Choosing N-representability conditions beyond P, Q and G: one C=C bond and one C–H σ bond of pentalene with its C8–H14 bond stretched to 1.25 Å

Pentalene (C₈H₆, SMILES C1=CC2=CC=CC2=C1, with its heavy atoms numbered from the left), with its C8–H14 bond stretched from 1.08 to 1.25 Å. Bond lengths in Å: C7–C8 1.35. We keep 6 electrons in 6 atom-centred combinations of RHF/6-31G orbitals, and freeze the other 48. They are 1 = sp(C7→C8), 2 = sp(C8→C7), 3 = p(C7), 4 = p(C8), 5 = sp(C8→H14), 6 = s(H14).

H = Σ h_pq E_pq + ½ Σ (pq|rs)(E_pq E_rs − δ_qr E_ps), where E_pq = a_p†a_q + b_p†b_q, and a and b annihilate up and down electrons. Our bounds are for this finite model, defined by these rounded integrals, with h_pq = h_qp, (pq|rs) = (qp|rs) = (rs|pq) and all others zero. Repulsion integrals under 3 were replaced by their mean field. All energies are in millihartree.
h11 = −2558, h22 = −2829, h33 = −2146, h44 = −2468, h55 = −2751, h66 = −1971, h12 = −629, h15 = 11, h16 = −48, h25 = −116, h26 = −47, h34 = −112, h56 = −292
(11|11) = 859, (11|22) = 551, (11|33) = 611, (11|44) = 399, (11|55) = 392, (11|66) = 248, (22|22) = 842, (22|33) = 395, (22|44) = 605, (22|55) = 645, (22|66) = 343, (33|33) = 583, (33|44) = 322, (33|55) = 303, (33|66) = 209, (44|44) = 576, (44|55) = 587, (44|66) = 340, (55|55) = 793, (55|66) = 460, (66|66) = 775
(12|12) = 15, (13|13) = 72, (14|14) = 3, (15|15) = 11, (23|23) = 3, (24|24) = 71, (25|25) = 61, (26|26) = 6, (34|34) = 6, (45|45) = 64, (46|46) = 3, (56|56) = 12
(11|12) = 16, (11|15) = −48, (11|16) = −8, (11|25) = 4, (11|26) = 18, (11|34) = −13, (11|56) = −11, (22|12) = 19, (22|16) = −5, (22|25) = 6, (22|26) = 27, (22|34) = −13, (22|56) = −27, (33|15) = −31, (33|16) = −6, (33|25) = 4, (33|26) = 12, (33|34) = −13, (33|56) = −6, (44|15) = 13, (44|16) = −3, (44|25) = 3, (44|26) = 14, (44|34) = −16, (44|56) = −14, (55|12) = −10, (55|15) = 34, (55|16) = −3, (55|25) = 15, (55|26) = 7, (55|34) = −23, (55|56) = −8, (66|12) = −3, (66|15) = 20, (66|25) = 14, (66|26) = −20, (66|34) = −7, (66|56) = 9
(12|15) = −4, (12|25) = 4, (12|34) = 6, (13|14) = 4, (13|23) = 4, (13|24) = 22, (13|35) = −7, (13|45) = 7, (14|24) = 4, (14|45) = 5, (15|25) = −4, (23|24) = 5, (24|35) = −5, (24|45) = 34, (24|46) = 3, (25|26) = −7, (25|56) = 4, (26|56) = −3, (35|45) = −7

How cheaply can we bound the energy E of the lowest singlet to within 0.7? The variational 2-RDM (two-electron reduced density matrix) lower bound, or bootstrap, is a semidefinite program. Its unknowns are the one- and two-body moments (expectation values), and it minimizes ⟨H⟩ under conditions that the true state meets. The moments that it finds, the minimizer, need not be those of any state. They can be taken real, and averaged over spin rotations and the changes of orbitals' signs that leave H unchanged. We start with the sum rules ⟨N⟩ = 6, ⟨E_pq N⟩ = 6⟨E_pq⟩ and ⟨S²⟩ = 0, and with ⟨O†O⟩ ≥ 0 for every O that removes two electrons (the P condition), adds two (Q) or moves one (G). At each step we try further conditions, going on to larger ones, up to a limit, if none gains much. We shortlist them by their results, and from that list keep the cheapest that meets the target, or else the cheapest that gains at least three quarters as much as the best.

For orbital 1, say, α1 = a1†a1, β1 = b1†b1, α1′ = 1 − α1, S1 is its spin, and s1 projects on single occupation. A configuration lists the number of electrons in each orbital. The upper bound comes from a trial state, here the lowest singlet eigenvector, at −10373.06. Its main configurations, with their weights rounded down, are 111111 21.8%, 201111 8.7%, 111120 8.6%, 021111 8.3%, 112011 6.7%, 111102 5.3%. Numbers are computed in floating point unless they are called proved. Proved bounds are rounded outwards. Unproved energies and gains can be off by 1 in their last digit, as we round them so that they add up. Working uses the printed numbers, an expectation value given without working uses the unrounded moments, and a 0 may be a small number rounded.

Step 1. P, Q and G give −10378.21, which leaves a gap of 5.15. We show a few of the moments, rounded, in units of 10⁻⁵. We mostly pick ones that differ a lot from the trial state's, or that a test below depends on.
moment | meaning | trial state | minimizer
S3·S5 | spin correlation of p(C7) and sp(C8→H14) | −2171 | −3261
S3·S6 | spin correlation of p(C7) and s(H14) | 2021 | 3115
S4·S5 | spin correlation of p(C8) and sp(C8→H14) | 2017 | 3171
S4·S6 | spin correlation of p(C8) and s(H14) | −2183 | −3286
S5·S6 | spin correlation of sp(C8→H14) and s(H14) | −45272 | −45880
E52 | an electron from sp(C8→C7) to sp(C8→H14) | −536 | −491
E24E54 | electrons from p(C8) to sp(C8→C7) and from p(C8) to sp(C8→H14) | −370 | −1103
Against the trial state, the minimizer changes the terms of H that move no electrons by −8.5. Among the others, it saves most on moving an electron from sp(C8→C7) to sp(C8→H14) (−0.9), then two electrons from p(C8) to sp(C8→C7) and sp(C8→H14) (−0.5), then a pair from sp(C8→C7) to sp(C8→H14) (−0.4).

To find the numbered tests, we scan thousands of simple inequalities at the minimizer, and pick a few that it breaks, favouring short ones with a large estimated gain. For contrast, we sometimes add one that it meets.

(1) W = 8 S5·S6 + 3 S4·S6 vanishes unless s(H14) has an unpaired electron. If only orbital 5 has one too, W ≥ −6, and if only 4 has, W ≥ −9/4. If both have, W is 11/4 in the quartet and −25/4 or ¾ in the doublets. So W ≥ −(25/4) s6.
⟨(25/4) s6 + 8 S5·S6 + 3 S4·S6⟩ = (25/4)(61259) + 8(−45880) + 3(−3286) ≈ 5971, so it holds. The trial state gives 10249.

Erdahl's T2 condition is ⟨O†O + OO†⟩ ≥ 0 for any sum O of products of a creator followed by two annihilators. The three-body terms cancel.
(2) This tests the spins and occupations of p(C7), sp(C8→H14) and s(H14) with the T2 operators u = b5†a5a6 and v = b3†a3a6, writing (u,v) for ⟨u†v + vu†⟩.
(u,u) = ⟨α5β5′α6 + α5′β5α6′⟩ = ⟨β5 − α5β5 + α5α6 − β5α6⟩ = 55063 − 24441 + 34 − 30621 = 35
(v,v) = ⟨α3β3′α6 + α3′β3α6′⟩ = ⟨β3 − α3β3 + α3α6 − β3α6⟩ = 53222 − 20901 + 24472 − 22396 = 34397
(u,v) = ⟨−a3†b5†b3a5⟩ = −2174
For O = 16u + v, (O,O) = 256(35) + 34397 + 32(−2174) = −26211, which is impossible. The trial state gives 21185. Mixing in 26211/47396 ≈ 55% of the trial state would repair it, so alone it can close at most that much of the gap.

(3) X = β5 + β6 − α3 takes integer values, so X(X − 1) ≥ 0.
⟨½X(X − 1)⟩ = ⟨α3 − α3β5 − α3β6 + β5β6⟩ = 53222 − 30889 − 22396 + 34 = −29, which is impossible. The trial state gives 54. So alone it can close at most 29/83 ≈ 35% of the gap.

T1 is like T2, but for products of three annihilators. Braces limit O to some orbitals. Three sets in braces give the orbitals for each of O's three factors. Doublet or quartet limits O to that spin. We can ask that a few orbitals have a positive reduced density matrix, with only the electron numbers and spins that the other orbitals can complete. Its higher moments are new unknowns, shared with any other condition on those orbitals.
A condition's cost is its number of Lagrange multipliers: one for an equation or inequality, and r(r + 1)/2 for each spin block with r rows, which makes 2034 for P, Q and G. Its least eigenvalue is that of its matrix at the current minimizer, in the moments' units, with a row for each distinct product of operators. Its gain is the rise in the bound when we add it and solve again. A density matrix has a row for each allowed state. Higher moments are chosen to make the least eigenvalue as large as possible, even where kept conditions share them.
To search for good orbitals for a type of condition, we estimate the gains of many choices, solve with up to three of the most promising, and list the best. Other candidates may just take the orbitals of a numbered test. In all we solve with 11 conditions, and list 6.
condition | cost | least eigenvalue | gain
(3) alone | 1 | – | 0.06
(2) alone | 1 | – | 0.39
quartet T1 on {1,2,5,6} | 10 | −145 | 0.18
density matrix of {3,5,6} | 105 | −25 | 1.14
quartet T2 on {1,3,4,5,6}†{4,6}{5,6} | 120 | −196 | 1.38
T1 on {3,4,5}{3,4,5}{4,5,6} | 163 | −295 | 1.11
We keep the density matrix of {3,5,6}, and the gap falls to 4.01.

Step 2. The unit is now 10⁻⁴.
moment | meaning | trial state | minimizer
S1·S6 | spin correlation of sp(C7→C8) and s(H14) | 70 | 151
S2·S5 | spin correlation of sp(C8→C7) and sp(C8→H14) | 69 | 149
S3·S5 | spin correlation of p(C7) and sp(C8→H14) | −217 | −254
E24E54 | electrons from p(C8) to sp(C8→C7) and from p(C8) to sp(C8→H14) | −37 | −117
E51E62 | electrons from sp(C7→C8) to sp(C8→H14) and from sp(C8→C7) to s(H14) | 78 | 167

(4) This tests the amplitude for moving two electrons from sp(C7→C8) and p(C7) to p(C8) and s(H14) with the T2 operators u = b3†a5a6, v = b3†a1a2 and w = b4†a1a5.
(u,u) = ⟨β3′α5α6 + β3α5′α6′⟩ = ⟨β3 − β3α5 − β3α6 + α5α6⟩ = 5318 − 3063 − 2260 + 7 = 2
(v,v) = ⟨α1α2β3′ + α1′α2′β3⟩ = ⟨β3 + α1α2 − α1β3 − α2β3⟩ = 5318 + 6 − 2427 − 2898 = −1, which is already impossible
(w,w) = ⟨α1β4′α5 + α1′β4α5′⟩ = ⟨β4 − α1β4 + α1α5 − β4α5⟩ = 4686 − 2578 + 2744 − 2449 = 2403
(u,v) = ⟨a5†a6†a2a1⟩ = 4
(u,w) = ⟨a6†b4†b3a1⟩ = 94
(v,w) = ⟨−a5†b3†b4a2⟩ = −35
For O = 20u − 19v − w, (O,O) = 400(2) + 361(−1) + 2403 − 760(4) − 40(94) + 38(−35) = −5288, which is impossible. The trial state gives 3547. So alone it can close at most 5288/8835 ≈ 60% of the gap.

T2′ extends T2 by letting each of its two squares add its own single annihilators, on any of the same orbitals, to O.
We solve with 17 conditions, and list 9.
condition | cost | least eigenvalue | gain
(4) alone | 1 | – | 0.08
(4) with any coefficients | 6 | −6.2 | 0.09
density matrix of {1,2} | 15 | −0.06 | 0.00
T1 on {2}{5,6}{1,2,5} | 51 | −23 | 0.25
quartet T2 on {4,5}†{3,5,6}{4,5,6} | 78 | −12 | 0.18
T2′ on {1,2} | 81 | 1.6 | 0.00
quartet T2 on {2,4,5}†{3,5,6}{4,5,6} | 171 | −18 | 0.35
T1 on {1,2,5,6} | 220 | −28 | 0.88
density matrices of {1,2,6}, {1,5,6} and {2,5,6} | 315 | −1.9 | 0.82
We keep T1 on {1,2,5,6}, and the gap falls to 3.13.

Step 3.
moment | meaning | trial state | minimizer
S1·S5 | spin correlation of sp(C7→C8) and sp(C8→H14) | −74 | −116
S1·S6 | spin correlation of sp(C7→C8) and s(H14) | 70 | 110
S3·S4 | spin correlation of p(C7) and p(C8) | −4767 | −4791
E54² | a pair from p(C8) to sp(C8→H14) | −74 | −157
E63E54 | electrons from p(C7) to s(H14) and from p(C8) to sp(C8→H14) | 95 | 220

(5) This tests the amplitude for moving two electrons from p(C7) and p(C8) to sp(C8→H14) and s(H14) with the T2 operators u = b4†a3a4, v = b4†a5a6, w = b2†a2a3 and x = b6†a3a6.
(u,u) = ⟨α3α4β4′ + α3′α4′β4⟩ = ⟨β4 + α3α4 − α3β4 − α4β4⟩ = 8
(v,v) = ⟨β4′α5α6 + β4α5′α6′⟩ = ⟨β4 − β4α5 − β4α6 + α5α6⟩ = 12
(w,w) = ⟨α2β2′α3 + α2′β2α3′⟩ = ⟨β2 − α2β2 + α2α3 − β2α3⟩ = 2655
(x,x) = ⟨α3α6β6′ + α3′α6′β6⟩ = ⟨β6 + α3α6 − α3β6 − α6β6⟩ = 3183
(u,v) = ⟨a5†a6†a4a3⟩ = −2
(u,w) = ⟨a2†b4†b2a4⟩ = −121
(u,x) = ⟨−a4†b6†b4a6⟩ = −152
(v,w) = 0
(v,x) = ⟨−a5†b6†b4a3⟩ = −106
(w,x) = ⟨a2†b6†b2a6⟩ = 75
For O = 18u + 7v + w + x, (O,O) = 324(8) + 49(12) + 2655 + 3183 + 252(−2) + 36(−121) + 36(−152) + 14(0) + 14(−106) + 2(75) = −2648, which is impossible. The trial state gives 3243. So alone it can close at most 2648/5891 ≈ 45% of the gap.

The stability condition is ⟨[O†, [H, O]]⟩ ≥ 0 for every combination O of the E_pq, which keeps N and S and so can't lower the energy.
We solve with 20 conditions, and list 10.
condition | cost | least eigenvalue | gain
(5) alone | 1 | – | 0.04
(5) with any coefficients | 10 | −7.2 | 0.06
density matrix of {1,5,6} | 105 | −0.38 | 0.22
quartet T2 on {2,3,4,5,6}†{3,6}{5,6} | 120 | −3.7 | 0.08
quartet T1 | 210 | −7.4 | 0.42
density matrices of {1,2,6}, {1,5,6} and {2,5,6} | 315 | −0.38 | 0.35
stability condition | 666 | – | 0.00
T1 on {2,3,4,5,6} | 875 | −29 | 0.83
T2′ on {3,4,5,6}†{5,6}{3,5,6} | 898 | −14 | 0.19
T1 on {1,3,6}{3,4,5}{2,3,4,5} | 981 | −25 | 1.33
We keep T1 on {1,3,6}{3,4,5}{2,3,4,5}, and the gap falls to 1.80.

Step 4.
moment | meaning | trial state | minimizer
S1·S6 | spin correlation of sp(C7→C8) and s(H14) | 70 | 93
S2·S5 | spin correlation of sp(C8→C7) and sp(C8→H14) | 69 | 91
S2·S6 | spin correlation of sp(C8→C7) and s(H14) | −74 | −96
E52 | an electron from sp(C8→C7) to sp(C8→H14) | −54 | −50
E54² | a pair from p(C8) to sp(C8→H14) | −74 | −121
Against the trial state, the minimizer changes the terms of H that move no electrons by −3.05. Among the others, it saves most on moving a pair from p(C8) to sp(C8→H14) (−0.30), then an electron from sp(C8→C7) to sp(C8→H14) (−0.25), then an electron from sp(C7→C8) to sp(C8→H14) (−0.24).

We solve with 11 conditions, and list 6.
condition | cost | least eigenvalue | gain
quartet T1 | 210 | −1.2 | 0.03
quartet T2 on {2,3,5,6}†{3,5,6}{4,5,6} | 300 | −4.3 | 0.03
T1 on {1,2}{3,4}{1,5,6} | 308 | −4.7 | 0.13
density matrices of {1,2,3}, {1,2,4} and {4,5,6} | 315 | −0.48 | 0.02
density matrix of {1,2,5,6} | 860 | −0.26 | 0.67
T1 on {2,3,4,5,6} | 875 | −10 | 0.09
The last addition has cut the gain of quartet T1 from 0.42 to 0.03. We keep the density matrix of {1,2,5,6}, and the gap falls to 1.13.

Step 5.
moment | meaning | trial state | minimizer
S1·S5 | spin correlation of sp(C7→C8) and sp(C8→H14) | −74 | −85
S2·S4 | spin correlation of sp(C8→C7) and p(C8) | 182 | 195
S2·S6 | spin correlation of sp(C8→C7) and s(H14) | −74 | −86
E52 | an electron from sp(C8→C7) to sp(C8→H14) | −54 | −50
E54² | a pair from p(C8) to sp(C8→H14) | −74 | −95

We solve with 7 conditions, and list 4.
condition | cost | least eigenvalue | gain
T1 on {3,6}{4,6}{2,3,4,5} | 281 | −1.7 | 0.02
quartet T2 on {1,4,5,6}†{3,5,6}{4,5,6} | 300 | −4.3 | 0.01
density matrices of {1,2,3}, {1,2,4}, {1,3,4} and {4,5,6} | 420 | −0.20 | 0.02
density matrix of {1,3,4,5} | 860 | −0.17 | 0.54
We keep the density matrix of {1,3,4,5}, and the gap falls to 0.59.

These five additions cost 3026, and meet the target. Leaving out each addition in turn would lose 0.00, 0.00, 0.27, 0.95 and 0.54. So T1 on {1,2,5,6}, the costliest that the target can spare, could now be dropped, which would save 220 and leave a gap of 0.59. For comparison, P, Q and G would leave 0.85 with all of T1 at a cost of 2695, or 0.12 with all of T2′ at a cost of 30201.

For the conditions that we kept, the Lagrange multipliers write H as a constant plus terms with nonnegative expectation values (a sum-of-squares certificate, too long to print). Rounding them and the trial state, checking in exact arithmetic and rounding the result outwards proves −10373.65 ≤ E ≤ −10373.05.
Evaluating the certificate in the trial state shows where the remaining gap is, rounded so as to add up: 0.04 in P, 0.03 in Q, 0.29 in G, 0.02 in the density matrix of {3,5,6}, 0.09 in T1 on {1,3,6}{3,4,5}{2,3,4,5}, 0.07 in the density matrix of {1,2,5,6} and 0.05 in the density matrix of {1,3,4,5}. The other condition has under 0.01.